Relaxation rate of a birth–death process with stimulated and spontaneous emission

A count n = 0, 1, 2, … rises by one at rate b(n) = 0.5(n + 1) (stimulated and spontaneous emission) and falls by one at rate d(n) = n + n²/(n² + 1) (decay + sigmoidal predation). Bound the generator's gap Δ, with no cut-off on n.

Bounds are rounded outwards (lower ones down, upper ones up), and the constant B in Hardy's inequality is rounded up. Percentages come from the printed bounds.

For any observable f, the differences f(n+1) − f(n) decay under a tridiagonal matrix whose row n is −d(n), a(n) = b(n) + d(n+1), −b(n+1). Constants drop out, so its lowest level is Δ. A positive trial vector with successive ratios v(n) gives Chen's Barta-type bound Δ ≥ inf κ(n), κ = a(n) − d(n)/v(n−1) − b(n+1)v(n).
With v = 1, κ = (n⁴ + 2n³ + 3n² + 6n + 4)/[2(n² + 1)(n² + 2n + 2)], and runs 1, 0.8, 0.6, 46/85, 0.520, 0.511, …. Its infimum is the limit n → ∞, so Δ ≥ 1/2.
With v = 6/5, κ = (2n⁵ + 18n⁴ + 34n³ + 41n² + 82n + 48)/[30(n² + 1)(n² + 2n + 2)], and runs 0.8, 0.75, 2/3, 47/68, 0.744, 0.805, …. Its least value is at n = 2, so Δ ≥ 2/3.

From π(n+1)/π(n) = b(n)/d(n+1), the equilibrium π runs 0.65, 0.22, 0.078, 0.030, 0.012, 0.0051, 0.0022, …, with median 0. Hardy's inequality gives Δ ≥ 1/(4B), where B is the largest product of a tail's probability and the resistance Σ1/(πb) between it and the median. From the unrounded π, the largest is 0.347 × 3.06 for n ≥ 1. So Δ ≥ 1/(4 × 1.07) ≥ 0.233.

To force κ ≥ x, take p(n) = b(n+1)v(n) from the pivots p(n) = a(n) − x − b(n)d(n)/p(n−1):
n | b | d | a | p at x = 0.76, rounded down | at 0.77, up
0 | 0.5 | 0 | 2 | 1.24 | 1.23
1 | 1 | 1.5 | 3.8 | 1.83 | 1.811
2 | 1.5 | 2.8 | 5.4 | 2.344 | 2.311
3 | 2 | 3.9 | 118/17 | 2.853 | 2.797
4 | 2.5 | 84/17 | 110/13 | 3.371 | 3.276
5 | 3 | 155/26 | 369/37 | 3.907 | 3.744
6 | 3.5 | 258/37 | 11.48 | 4.473 | 4.192
7 | 4 | 7.98 | 844/65 | 5.088 | 4.601
8 | 4.5 | 584/65 | 594/41 | 5.781 | 4.931
9 | 5 | 819/82 | 1615/101 | 6.591 | 5.093
10 | 5.5 | 1110/101 | 1067/61 | 7.56 | 4.854
11 | 6 | 1463/122 | 2754/145 | – | 3.401
12 | 6.5 | 1884/145 | 1742/85 | – | −5.108
As p(10) ≥ (5/4)b(11), continue with v = 5/4. Then κ(11 + j) − 0.76 ≥ (15j⁵ + 793j⁴ + 16663j³ + 173615j² + 894944j + 1820870)/[200(j² + 22j + 122)(j² + 24j + 145)] ≥ 0, so Δ ≥ 0.76. The pivot −5.108 shows that a finite block has a level at or below 0.77, so Δ ≤ 0.77.

The same two tests, with x optimized:
pivots kept | tail v | Δ ≥ | Δ ≤ | width over the best upper bound | seconds
3 | 5/4 | 0.696 | 1.12 | 55% | 0.1
7 | 11/10 | 0.7629 | 0.820 | 7.5% | 0.1
10 | 11/10 | 0.7646 | 0.780 | 2.0% | 0.1
14 | 21/20 | 0.766190 | 0.7679 | 0.22% | 0.1
17 | 21/20 | 0.766223 | 0.76656 | 0.044% | 0.1
21 | 21/20 | 0.766235 | 0.766268 | 0.0043% | 0.1
24 | 21/20 | 0.766236 | 0.766243 | <0.001% | 0.1

So 0.766236 ≤ Δ ≤ 0.766243, a width of under 0.001% of the upper bound. Hardy reaches 30% of that bound, and v = 6/5 reaches 87%. The test function n has ⟨b⟩/Var n ≈ 0.782/0.989, about 1.03 times that bound (uncertified).